Ten quantum particles joined as a tree with five leaves: bounds from springs

Ten distinguishable particles of mass 1 move in the three-dimensional continuum at zero total momentum. They are bonded along 1–2, 1–3, 2–7, 2–10, 3–4, 3–5, 3–6, 7–8, 8–9, and H = Σpᵢ²/2mᵢ + Σ_bonds v(r), with ħ = 1. Bound the ground-state energy E for v = −1/r and v = r⁴.

Bounds are rounded outwards (lower ones down, upper ones up), and the constants in their formulas in the safe direction. Percentages come from the printed numbers.

If the kinetic energy is at least Σap², with each p conjugate to its bond, then E is at least the sum of the lowest levels e(a) of ap² + v. The naive split divides each particle's 1/2m equally among its bonds. Any springs kr²/2 on the bonds give a split that wastes nothing: if their ground state has ⟨r²⟩ = (3/2)D on a bond, then a = kD²/2 and p = Σₗ⟨rₗ·r⟩pₗ/⟨r²⟩ (optimized Hall–Post). In the tables D, a and e are rounded down in turn, and sums count each bond of a row. For k = 1 the normal modes' z = ω² solve (z − 1)²(z⁷ − 16z⁶ + 99z⁵ − 300z⁴ + 466z³ − 354z² + 111z − 10) = 0, and are 0.147, 0.458, 1, 1, 1.35, 1.69, 3.03, 4.20, 5.13, so Σω = ΣD ≈ 11.58.
bonds | naive a | D | a
1–2 | 1/4 + 1/6 = 5/12 | 1.23292 | 0.76004
1–3 | 1/4 + 1/8 = 3/8 | 1.21164 | 0.73403
2–7 | 1/6 + 1/4 = 5/12 | 1.24408 | 0.77386
2–10 | 1/6 + 1/2 = 2/3 | 1.32445 | 0.87708
3–4, 3–5, 3–6 | 1/8 + 1/2 = 5/8 | 1.30526 | 0.85185
7–8 | 1/4 + 1/4 = 1/2 | 1.28936 | 0.83122
8–9 | 1/4 + 1/2 = 3/4 | 1.35755 | 0.92147

For v = −1/r, scaling gives e(a) = −0.25/a. The best springs obey k ∝ 1/D^(3/2), solved by iteration (0.09 s) and rounded.
bond | naive e | e at k = 1 | tuned k | D | a | e
1–2 | −0.6000 | −0.3290 | 0.95 | 1.2731 | 0.7698 | −0.3248
1–3 | −0.6667 | −0.3406 | 1 | 1.2314 | 0.7581 | −0.3298
2–7 | −0.6000 | −0.3231 | 0.89 | 1.3291 | 0.7860 | −0.3181
2–10 | −0.3750 | −0.2851 | 0.69 | 1.5786 | 0.8597 | −0.2908
3–4 (×3) | −0.4000 | −0.2935 | 0.73 | 1.5203 | 0.8436 | −0.2964
7–8 | −0.5000 | −0.3008 | 0.76 | 1.4801 | 0.8324 | −0.3004
8–9 | −0.3334 | −0.2714 | 0.58 | 1.7693 | 0.9078 | −0.2754
Summing over bonds gives E ≥ −4.2751 (naive), −2.7305 (k = 1) and −2.7285 (tuned k). Parabolas α + 0.0251 kr²/2 that touch v lie above it, so envelope theory gives Σα + (3/2)Σω ≤ −3.6348 + 15.2908 × √0.0251, and E ≤ −1.2122. A Gaussian with variances sD has ⟨H⟩ ≤ 3.8227/s − 5.9502/√s, so E ≤ −2.3154 at s = 1.65. Write it as exp(−ρ²/4s). Any function of this hyperradius ρ sees at most −0.56633∇² − 30.049/ρ in 27 dimensions, the operator that reproduces those terms, so E ≤ −2.3585. On a tree, a product of two-body ground states has no cross terms, so E ≤ 9 e(1) ≤ −2.2500.
Thus −2.7285 ≤ E ≤ −2.3585. Relative to the best upper bound, the three splits fall short by 81%, 16% and 16%, and the envelope misses by 49%. Tuning the springs closes under 1% of the gap left at k = 1.

For v = r⁴, scaling gives e(a) ≥ 3.79967 a^(2/3). The best springs obey k ∝ D, solved by iteration (0.1 s) and rounded.
bond | naive e | e at k = 1 | tuned k | D | a | e
1–2 | 2.119 | 3.1644 | 0.94 | 1.27152 | 0.75987 | 3.1640
1–3 | 1.975 | 3.0918 | 0.92 | 1.25907 | 0.72921 | 3.0783
2–7 | 2.119 | 3.2027 | 0.94 | 1.28093 | 0.77116 | 3.1952
2–10 | 2.899 | 3.4815 | 0.98 | 1.33976 | 0.87952 | 3.4879
3–4 (×3) | 2.777 | 3.4144 | 0.97 | 1.32626 | 0.85309 | 3.4177
7–8 | 2.393 | 3.3591 | 0.97 | 1.30956 | 0.83174 | 3.3605
8–9 | 3.136 | 3.5980 | 1 | 1.35865 | 0.92296 | 3.6019
Summing over bonds gives E ≥ 22.972 (naive), 30.1407 (k = 1) and 30.1409 (tuned k). Parabolas α + 4.06 kr²/2 that touch v lie below it, so envelope theory gives Σα + (3/2)Σω ≥ −8.590 + 17.038 × √4.06, and E ≥ 25.740. A Gaussian with variances sD has ⟨H⟩ ≤ 4.2597/s + 232.14 s², so E ≤ 30.522 at s = 0.209. Functions of its hyperradius see at most −0.63107∇² + 0.29648 ρ⁴ in 27 dimensions, so E ≤ 30.452. On a tree, a product of two-body ground states has no cross terms, so E ≤ 9 e(1) ≤ 34.198, as e(1) ≤ 3.79968.
Thus 30.1409 ≤ E ≤ 30.452. Relative to the best upper bound, the three splits fall short by 25%, 1.0% and 1.0%, and the envelope misses by 15%. Tuning the springs closes under 1% of the gap left at k = 1.